Searching for the best lower bound from a fixed number of operators: two empty orbitals and three lone pairs of dichlorosilylene with its Si–Cl3 bond stretched to 4.30 Å

Dichlorosilylene (Cl₂Si, SMILES Cl[Si]Cl, with its heavy atoms numbered from the left), with its Si–Cl3 bond stretched from 2.05 to 4.30 Å. It lies in the xy plane. We keep 6 electrons in 5 localized RHF/6-31G orbitals, and freeze the other 42. Filled in the mean field: 1 = p(Cl3), 2 = s(Si), 3 = pz(Cl3). Empty: 4 = pz(Si), 5 = p(Si).

Let a_p and b_p remove an up and a down electron from orbital p, and E_pq = a_p†a_q + b_p†b_q. Then H = Σ h_pq E_pq + ½ Σ (pq|rs) (E_pq E_rs − δ_qr E_ps) is defined by these rounded integrals, with h_pq = h_qp and (pq|rs) = (qp|rs) = (rs|pq). Any others are set to zero. That can drop small repulsion integrals, apart from their mean field, which we add to h. With that and the rounding, this H is only a model of the active space. Energies are in millihartree.
h11 = −1804, h22 = −1651, h33 = −1858, h44 = −1296, h55 = −1387, h12 = 23, h15 = −166, h25 = −70, h34 = 20
(11|11) = 421, (11|22) = 151, (11|33) = 410, (11|44) = 143, (11|55) = 193, (22|22) = 448, (22|33) = 121, (22|44) = 372, (22|55) = 347, (33|33) = 508, (33|44) = 119, (33|55) = 165, (44|44) = 360, (44|55) = 302, (55|55) = 322
(12|12) = 7, (13|13) = 24, (14|14) = 2, (15|15) = 58, (24|24) = 77, (25|25) = 69, (35|35) = 3, (45|45) = 18
(11|12) = −6, (11|15) = 94, (11|25) = 19, (11|34) = −9, (22|12) = 4, (22|15) = −73, (22|25) = −3, (22|34) = 7, (33|12) = −5, (33|15) = 102, (33|25) = 17, (33|34) = −13, (44|15) = −59, (44|25) = 2, (44|34) = 7, (55|15) = −47, (55|25) = 7, (55|34) = 4
(12|25) = −22, (13|35) = 9, (14|45) = −6, (15|25) = 3, (15|34) = −5, (23|24) = 2, (24|45) = 2

E₀ is the lowest energy of this finite-basis H for 6 electrons with total spin 0. ⟨H⟩ is linear in the moments γ_pq = ⟨E_pq⟩ and Γ(pq|rs) = ⟨E_pq E_rs⟩ − δ_qr γ_ps, the spin-free one- and two-electron reduced density matrices (RDMs). As H is real, we can take the state to be real, with γ_pq = γ_qp and Γ(pq|rs) = Γ(rs|pq) = Γ(qp|sr). Minimizing ⟨H⟩ over all values of the moments that meet a chosen set of necessary conditions is a semidefinite program, and gives a lower bound (the variational 2-RDM method, or bootstrap).

Our operators are the excitations E_pq, the triplet excitations M_pq = √6 b_p†a_q, the singlet pairs S_pq = b_q a_p + b_p a_q, the triplet pairs T_pq = √6 a_q a_p, the hole pairs S† and T†, and c_p = √2 a_p and c†. The square roots only clear fractions. Averaging a state over all directions of its spin leaves γ and Γ unchanged, so we always do so, for trial states too. Then γ and Γ determine the averages of our operators' products. Normal ordering gives
⟨M_pq†M_rs⟩ = 3δ_pr γ_qs − Γ(qp|rs) − 2Γ(qs|rp)
⟨S_pq†S_rs⟩ = Γ(pr|qs) + Γ(ps|qr)
⟨T_pq†T_rs⟩ = Γ(pr|qs) − Γ(ps|qr)
For holes, add 2δ_pq w_rs + 2δ_rs w_pq − δ_ps w_rq − δ_rq w_ps to each Γ(pq|rs), where w = δ − γ.

The N-representability conditions that we impose are:
- Sum rules, two for the number of electrons and one for the total spin: R = Σ γ_pp − 6, R_pq = Σ_r Γ(pq|rr) − 5γ_pq and V_pq = Σ_r Γ(pr|rq) + γ_pq are zero.
- Box bounds: 0 ≤ γ_pp ≤ 2, 0 ≤ Γ(pp|qq) ≤ 4, and any other γ is within ±1 and Γ within ±2.
- ⟨A†A⟩ ≥ 0 for each single operator A above.
- The square O†O has ⟨O†O⟩ ≥ 0 for every real combination O of the operators in a chosen basis, so that their moment matrix ⟨A†B⟩ is positive semidefinite. It has a block for each type of operator, and the constant 1 counts as type E. Complete blocks give the P (S, T), Q (S†, T†) and G (E, M) conditions.

This H is small enough to diagonalize, so we do that first. To make a trial state, we take the main kets of the exact lowest state, and optimize and round their amplitudes. This trial state, which we don't normalize, gives an upper bound. In its kets, pq creates the singlet pair a_p†b_q† + a_q†b_p†, and pp creates a_p†b_p†.
ψ = 100|11 22 33⟩ − 34|15 22 33⟩ − 32|22 33 55⟩ − 13|11 33 44⟩ − 8|11 33 55⟩ + 5|15 33 44⟩ + 4|12 33 55⟩ + 4|33 44 55⟩ + 2|15 22 34⟩ + |22 34 55⟩
Its energy is U ≈ −6616.508, and its correlation energy, counted from its first ket, is 34. The orbitals hold 1.67, 1.95, 2.00, 0.04 and 0.34 electrons. By the gap we mean U minus the lower bound, and by a gain or loss a rise or fall of the lower bound. We also solve with complete blocks beforehand, and use that bound and E₀ to judge our progress and decide when to stop.

We start with these operators in the basis:
Complete blocks: T, T†
The bound is then −9179.

We may add 8 operators, and want the smallest gap. We first choose them greedily. At each step we look for single operators or small groups that would rule out the current minimizer, and shortlist them, mainly by cheap estimates that use ψ. We try each candidate by solving again, and keep the one that raises the bound most per operator. Those that we show or work through are picked afterwards: the winner, and a sample that favours large gains and violations. Choices are made before rounding, and ties or very near ties are broken arbitrarily. Gains, losses and computed bounds follow from the rounded gaps, so a very small gain or loss shows as zero. Moments, matrix entries, weights and other diagnostics are each rounded from unrounded values, so they can disagree in the last digits, or show as zero when small. Numbers are computed in floating point unless they are called proved. Proved bounds are rounded outwards, and the windows between them come from the printed numbers. By the minimizer we mean the optimal moments, taken near their analytic centre if they aren't unique.

In tables, O combines the new operators, and perhaps some already in the basis, so that its square has a negative average at the minimizer.

Steps 1 and 2, showing only what we keep:
step | gap | add | O | ⟨O†O⟩ | in ψ | gain
1 | 2562 | S13†, S35† | S13† + 0.9 S35† | −6.9 | <0.01 | 624
2 | 1938 | M11, M15 | M11 − M15 | −15 | <0.1 | 487

The dual solution is a certificate: it writes ⟨H⟩ as the bound plus nonnegative terms, such as weighted squares. A term's slack is its value in ψ, so the slacks add up to the gap and show where the bound, or ψ, falls short. In a tight certificate, an operator's square can therefore have a large weight only if the operator nearly annihilates ψ. A certificate's split into squares isn't unique, so squares that we quote in different places can come from different splits.

Step 3. The gap is 1451. We try 24 candidates, and show 8.
Terms with most slack, taking at most one from each block: 77(2 + Γ(24|24)) has 134; 69(2 + Γ(25|25)) has 130.
The off-diagonal moments that lower the minimizer's energy most, relative to ψ, are Γ(15|22) = 2 (−0.67 in ψ; coefficient −146 in ⟨H⟩, counting every term with this moment), Γ(15|44) = 1.28 (−0.01 in ψ; coefficient −118 in ⟨H⟩), Γ(24|24) = −2 (−0.26 in ψ; coefficient 77 in ⟨H⟩) and Γ(25|25) = −2 (−0.12 in ψ; coefficient 69 in ⟨H⟩).
add | O | ⟨O†O⟩ | in ψ | gain
E25, E52 | E25 + 0.9 E52 | −2.7 | 1.1 | 99
M12 | M12 + 0.8 M11 − 0.8 M15 | −20 | 0.8 | 76
M22 | M22 + 0.9 M15 | −8.3 | 0.38 | 112
M25 | M25 − 0.9 M15 | −7.5 | 0.30 | 43
S22, S44 | S44 + 0.7 S22 | −4.1 | 1.3 | 89
S14† | S13† − 0.9 S14† | −5.4 | 0.23 | 65
S33†, S34† | S33† − S34† | −8.4 | <0.01 | 69
S45† | S13† − 0.9 S45† | −5.4 | 1.3 | 18
We keep M22, which flips the spin in s(Si). The new certificate has M22 in the square of M15 − 0.75 M11 + 0.26 M22, with weight 62, and its cross terms with M22 supply −32 of the coefficient −146 of Γ(15|22) in ⟨H⟩.

Step 4. The gap is 1339. We try 23 candidates, and show 11.
(a) The minimizer has Γ(11|12) = 2 (0.00 in ψ; coefficient −12 in ⟨H⟩) and Γ(11|25) = −1.60 (0.02 in ψ; coefficient 38 in ⟨H⟩). For A = M12, B = M11 and C = M15,
⟨A†A⟩ = 3γ22 − 2Γ(11|22) − Γ(12|21) = 0.64
⟨A†B⟩ = 3γ12 − 3Γ(11|12) = −6.56, ⟨B†B⟩ = 3γ11 − 3Γ(11|11) = 3.00
⟨A†C⟩ = 3γ25 − 2Γ(11|25) − Γ(12|51) = 5.94, ⟨B†C⟩ = 3γ15 − 3Γ(11|15) = 2.81, ⟨C†C⟩ = 3γ55 − 2Γ(11|55) − Γ(15|51) = 2.69
So O = A + 0.7B − 0.7C has ⟨O†O⟩ = −17, against 0.8 in ψ.
Adding M12 would constrain Γ(12|51), Γ(11|12) and Γ(12|22), whose box-bound terms have slack 47 + 24 + 16 = 87. It gains 86.
(b) The minimizer has Γ(13|41) = 2 (0.01 in ψ; coefficient 0 in ⟨H⟩) and Γ(11|34) = 1.61 (−0.02 in ψ; coefficient −18 in ⟨H⟩). For A = S13† and B = S14†,
⟨A†A⟩ = 2 − γ11 − γ33 + Γ(11|33) + Γ(13|31) = 0.17
⟨A†B⟩ = −γ34 + Γ(11|34) + Γ(13|41) = 3.83, ⟨B†B⟩ = 2 − γ11 − γ44 + Γ(11|44) + Γ(14|41) = 1.32
So O = A − 0.9B has ⟨O†O⟩ = −5.7, against 0.23 in ψ.
Adding S14† would constrain Γ(13|41) and Γ(13|45), whose box-bound terms have slack 52 + 20 = 72. It gains 64.
(c) The minimizer has Γ(15|15) = −2 (−0.48 in ψ; coefficient 58 in ⟨H⟩), Γ(11|55) = 1.02 (0.20 in ψ), γ11 = 1.00, γ55 = 1.36 and Γ(15|51) = −0.66. For O = M51 − 0.9 M15,
⟨O†O⟩ = [3γ11 − 2Γ(11|55) − Γ(15|51)] + 0.81[3γ55 − 2Γ(11|55) − Γ(15|51)] + 5.4Γ(15|15) = 1.62 + 2.19 − 10.80 = −6.99, against 2.3 in ψ.
Adding M51 would constrain Γ(15|15), whose box-bound term has slack 88. It gains 73.
Gains from other candidates: E24 and E42 → 89; E25 and E52 → 96; M21 → 35; M34 → 48; M44 → 57; S22 and S44 → 112; S11†, S22† and S55† → 257; S45† → 18.
We keep M12, which moves an electron from s(Si) to p(Cl3) and flips its spin.

Step 5. The gap is 1253. We try 22 candidates, and show 10.
Slack in each block or other part of the certificate, leaving out any that rounds to zero: box bounds 1025, single operators 149, M 4, T† 75.
(a) The minimizer has Γ(12|52) = 2 (−0.04 in ψ; coefficient −44 in ⟨H⟩), γ22 = 1.16, γ55 = 1.48, Γ(11|22) = 1.24, Γ(12|21) = 0.58, Γ(22|55) = 1.59 and Γ(25|52) = −0.95. For O = M12 + 0.9 M25,
⟨O†O⟩ = [3γ22 − 2Γ(11|22) − Γ(12|21)] + 0.81[3γ55 − 2Γ(22|55) − Γ(25|52)] − 5.4Γ(12|52) = 0.42 + 1.79 − 10.80 = −8.59, against 1.2 in ψ.
Adding M25 would constrain Γ(12|52), Γ(22|25), Γ(15|52) and Γ(12|55), whose box-bound terms have slack 90 + 40 + 8 + 4 = 142. It gains 112.
(b) The minimizer has Γ(22|25) = 2 (0.02 in ψ; coefficient −6 in ⟨H⟩) and Γ(22|22) = 0.32. For O = M52 + 0.9 M22,
⟨O†O⟩ = [3γ22 − 2Γ(22|55) − Γ(25|52)] + 0.81[3γ22 − 3Γ(22|22)] − 5.4Γ(22|25) = 1.25 + 2.04 − 10.80 = −7.51, against 4.8 in ψ.
Adding M52 would constrain Γ(22|25) and Γ(15|25), whose box-bound terms have slack 40 + 12 = 52. It gains 55.
(c) The minimizer has Γ(33|34) = 2 (−0.02 in ψ; coefficient −26 in ⟨H⟩), Γ(33|33) = 0.64 (2.00 in ψ), γ33 = 1.32, γ34 = −0.23, γ44 = 1.02, Γ(33|44) = 0.92 and Γ(34|43) = −0.10. For O = S33† − 0.9 S34†,
⟨O†O⟩ = [4 − 4γ33 + 2Γ(33|33)] + 0.81[2 − γ33 − γ44 + Γ(33|44) + Γ(34|43)] − 1.8[2Γ(33|34) − 2γ34] = 0.00 + 0.39 − 8.03 = −7.64, against less than 0.01 in ψ.
Adding S33† and S34† would constrain Γ(33|34), whose box-bound term has slack 69. They gain 70, though neither helps alone.
Gains from other candidates: E25 and E52 → 101; M13 and M54 → 11; M51 → 72; S22 and S44 → 111; S14† → 65; S23† → 57; S45† → 18.
We keep M25, which moves an electron from p(Si) to s(Si) and flips its spin. Since M25 puts an electron into the nearly full s(Si), it nearly annihilates ψ, and its square averages to only 0.053 there. The new certificate has M25 in the square of M12 + 0.79 M25 + 0.45 M22 + 0.38 M11 + …, with weight 9.2, and its cross terms with M25 supply all of the coefficient −44 of Γ(12|52) in ⟨H⟩.

Step 6. The gap is 1141. We try 11 candidates, and show 8.
(a) The minimizer has Γ(25|25) = −2 (−0.12 in ψ; coefficient 69 in ⟨H⟩), γ22 = 1.21, γ55 = 1.41, Γ(22|55) = 1.44 and Γ(25|52) = −0.82. For O = M25 − M52,
⟨O†O⟩ = [3γ55 − 2Γ(22|55) − Γ(25|52)] + [3γ22 − 2Γ(22|55) − Γ(25|52)] + 6Γ(25|25) = 2.17 + 1.57 − 12.00 = −8.26, against 4.2 in ψ.
Adding M52 would constrain Γ(25|25) and Γ(15|25), whose box-bound terms have slack 130 + 12 = 142. It gains 120.
(b) The minimizer has Γ(13|41) = 2 (0.01 in ψ; coefficient 0 in ⟨H⟩) and Γ(11|34) = 1.50 (−0.02 in ψ; coefficient −18 in ⟨H⟩). For A = S13† and B = S14†,
⟨A†A⟩ = 2 − γ11 − γ33 + Γ(11|33) + Γ(13|31) = 0.19
⟨A†B⟩ = −γ34 + Γ(11|34) + Γ(13|41) = 3.74, ⟨B†B⟩ = 2 − γ11 − γ44 + Γ(11|44) + Γ(14|41) = 1.29
So O = A − 0.9B has ⟨O†O⟩ = −5.5, against 0.23 in ψ.
Adding S14† would constrain Γ(13|41) and Γ(13|45), whose box-bound terms have slack 52 + 20 = 72. It gains 64.
(c) The minimizer has Γ(15|25) = −2 (−0.06 in ψ; coefficient 6 in ⟨H⟩), γ11 = 1, Γ(11|55) = 1.09 and Γ(15|51) = −0.68. For O = M51 − 0.9 M25,
⟨O†O⟩ = [3γ11 − 2Γ(11|55) − Γ(15|51)] + 0.81[3γ55 − 2Γ(22|55) − Γ(25|52)] + 5.4Γ(15|25) = 1.50 + 1.76 − 10.80 = −7.54, against 4.2 in ψ.
Adding M51 would constrain Γ(15|15) and Γ(15|25), whose box-bound terms have slack 88 + 12 = 100. It gains 86.
Gains from other candidates: M34 → 48; M43 → 42; M44 → 77; M55 → 50; S23† → 51.
We keep M52, which moves an electron from s(Si) to p(Si) and flips its spin.

With 8 operators added, the bound is −7638 and the gap is 1021.

Later choices can make earlier ones redundant, so we next try swaps. We take out each of the added operators in turn, try up to 20 likely others in its place, and list the best of them. For up to seven rounds we make the best swap, unless it gains very little. After the first round, a table may show only the best swap and a random sample of the others.

Swap 1. The gap is 1021.
Off the diagonal, the energy is lowered most by Γ(15|44) = 2 (−0.01 in ψ; coefficient −118 in ⟨H⟩), Γ(15|22) = 0.45 (−0.67 in ψ; coefficient −146 in ⟨H⟩), Γ(24|24) = −2 (−0.26 in ψ; coefficient 77 in ⟨H⟩) and Γ(15|15) = −2 (−0.48 in ψ; coefficient 58 in ⟨H⟩).
take out | gap without it | put in | gap then
M11 | 1552 | M51 | 1468
M12 | 1173 | M21 | 1002
M15 | 1573 | M51 | 1230
M22 | 1111 | M21 | 995
M25 | 1198 | M21 | 1088
M52 | 1141 | M51 | 1055
S13† | 1649 | M33 | 1080
S35† | 1649 | M33 | 1080
Without M22, the minimizer has Γ(12|12) = −2 (0.04 in ψ; coefficient 7 in ⟨H⟩). For A = M21 and B = M12,
⟨A†A⟩ = 3γ11 − 2Γ(11|22) − Γ(12|21) = 0
⟨A†B⟩ = −3Γ(12|12) = 6, ⟨B†B⟩ = 3γ22 − 2Γ(11|22) − Γ(12|21) = 1.57
So O = A − 0.9B has ⟨O†O⟩ = −10, against 1.1 in ψ.
We swap M22 for M21.

Swap 2. The gap is 995.
Terms with most slack: 77(2 + Γ(24|24)) has 134; 58(2 + Γ(15|15)) has 88.
take out | gap without it | put in | gap then
M12 | 1048 | M51 | 942
M15 | 1604 | M51 | 1250
M21 | 1111 | M51 | 1020
M25 | 1186 | M33 | 1080
M52 | 1114 | M51 | 1017
S13† | 1629 | M33 | 1078
Without M12, the minimizer has Γ(15|15) = −2 (−0.48 in ψ; coefficient 58 in ⟨H⟩), Γ(11|55) = 1.26 (0.20 in ψ), γ11 = 1.04, γ55 = 1.27 and Γ(15|51) = −0.94. For O = M51 − 0.9 M15,
⟨O†O⟩ = [3γ11 − 2Γ(11|55) − Γ(15|51)] + 0.81[3γ55 − 2Γ(11|55) − Γ(15|51)] + 5.4Γ(15|15) = 1.54 + 1.81 − 10.80 = −7.45, against 2.3 in ψ.
We swap M12 for M51.

Swap 3. The gap is 942.
take out | gap without it | put in | gap then
M11 | 1563 | M55 | 1471
M15 | 1290 | S14† | 1225
M21 | 1223 | M12 | 1020
M25 | 1205 | M22 | 1059
M51 | 1048 | S14† | 985
M52 | 1118 | M12 | 1017
S13† | 1574 | M33 | 1036
S35† | 1574 | M33 | 1036
These swaps would gain very little, if anything, so we stop.

A greedy search favours the blocks that it has already opened. So for each block that lacks more than 5 operators at the start, we also try filling it first, and using the others only once it stops gaining. In both stages we undo any last steps that gain little per operator. These are the operators picked, with the gap after each:
Block E first: E13 and E53 → 2292; E11, E15, E25 and E51 → 1776; E22 → 1374; E12 → 1256.
Block M first: M11, M12, M15 and M33 → 1485; M52 → 1297; M25 → 1127; M34 → 1003; M51 → 917.
Block S first: S11 and S15 → 2194; S22, S44 and S55 → 1715; S33 → 1627; S34 → 1549; S25 → 1472.
Block S† first: S13† and S35† → 1938; S11†, S22†, S44† and S55† → 1508; S15† → 657; S12† → 557.
We also try a beam search, with a tighter shortlist. It extends each basis by only its most promising candidates, and keeps the best four such bases of each size, counting those with equal gaps as one. It picks these, with the gap after each: S11† and S15† → 1958; S55† → 1792; S13 and S35 → 1281; S22† and S44† → 848; S12† → 748.

We can also work downwards, by completing blocks and then repeatedly dropping the new operators that the certificate needs least, until few enough are left:
blocks completed | new operators | gap with them all | left after pruning | gap
E | 26 | 92.5 | 1, E22, E24, E25, E42, E44, E51, E55 | 1123
M | 25 | 305 | M11, M15, M21, M24, M25, M33, M42, M52 | 1029
S | 15 | 508 | S11, S12, S13, S14, S15, S25, S45, S55 | 1468
S† | 15 | 28.43 | S11†, S12†, S13†, S15†, S22†, S35†, S44†, S55† | 557
all | 91 | 2.029 | E15, E22, S11†, S13†, S15†, S22†, S35†, S44† | 1004

The best choice that we kept is S11†, S12†, S13†, S15†, S22†, S35†, S44† and S55†, with a gap of 557 against the greedy 1021. It has 2 operators in common with the greedy choice.

Completing every block, which gives all of P, Q and G, would leave a gap of 2.029. Adding the T1 and T2 conditions as well, ⟨O†O + OO†⟩ ≥ 0 for every cubic O, would leave 0.157.

For a proof in whole numbers, we take the conditions that we chose, and leave out operators or split blocks wherever that loses little. We then search for whole numbers near their sum-of-squares certificate for 2⟨H⟩, by lattice reduction and simulated annealing. Each Gram matrix Z below is given by its lower triangle. It is positive semidefinite, since in Gaussian elimination every pivot is positive, and so Σ Z_AB ⟨A†B⟩ ≥ 0.

S11†: 235
S22†: 4 167
S15†: 159 −22 127
S12†: −6 4 12 19
S44†: 1 38 −6 0 14
S55†: 29 34 18 3 9 12
Pivots: 235, 167, 16, 1.1, 5.2, 0.18

S13†: 505
S35†: 176 65
Pivots: 505, 3.7

T12†: 62
T25†: 19 60
T15†: 16 −4 6
Pivots: 62, 54, 0.41

T13†: 416
T23†: −10 67
T35†: −146 −11 55
T14†: −26 0 9 2
Pivots: 416, 67, 0.61, 0.26

Single squares, with |O|² = O†O: 71|M22|² + 301|S33†|² + 104|S25†|² + 120|S24†|² + 64|T24†|²
Sum rules: −678 R − 28 R11 − 236 R15 + 249 R22 + 20 R25 − 74 R33 + 16 R34 + 312 R44 + 281 R55 − 21 V11 − 24 V15 + 78 V22 + 8 V25 − 20 V33 + 20 V44 + 16 V55
Subtract the averages of all these from 2⟨H⟩. For example, these coefficients of 2⟨H⟩ split as follows:
γ15: −664 = −1060 (S†) − 762 (T†) + 1156 (sum rules) + 2 (remainder)
Γ(11|15): 376 = 636 (S†) − 260 (sum rules)
Γ(13|31): 48 = 505 (S†) − 416 (T†) − 41 (sum rules)
Γ(15|15): 116 = 116 (S†)
Γ(15|22): −292 = −38 (T†) − 236 (sum rules) − 18 (remainder)
Γ(15|33): 408 = 352 (S†) + 292 (T†) − 236 (sum rules)
The remainder is −13256 + 2γ15 − 2γ25 + 4γ34 + Γ(11|33) − 2Γ(12|12) − 102Γ(12|25) + 8Γ(12|55) + 48Γ(13|13) − 20Γ(13|32) − 52Γ(13|41) − 18Γ(13|45) + 36Γ(13|53) + 7Γ(14|41) − 18Γ(15|22) − 20Γ(15|34) − 2Γ(15|43) + 4Γ(15|52) − 40Γ(22|25) + 12Γ(22|34) − Γ(22|44) + 8Γ(23|24) + 9Γ(23|32) + 14Γ(23|35) + 8Γ(23|42) + 2Γ(24|24) + 8Γ(24|54) + 2Γ(25|25) + 26Γ(25|33) − 12Γ(25|44) − 68Γ(33|34) + 3Γ(33|55) + 12Γ(34|44) + 6Γ(35|35) + 11Γ(44|55) + Γ(55|55), which by the box bounds is at least −14396.
So E₀ ≥ −14396/2. The computed bound was −7174, so this shorter proof gives up 24.

With the trial state, we have proved −7198 ≤ E₀ ≤ −6616, a window of 582, or 17 times ψ's correlation energy. Our earlier diagonalization gave E₀ ≈ −6617, so the lower bound is off by 581 and the upper by 1.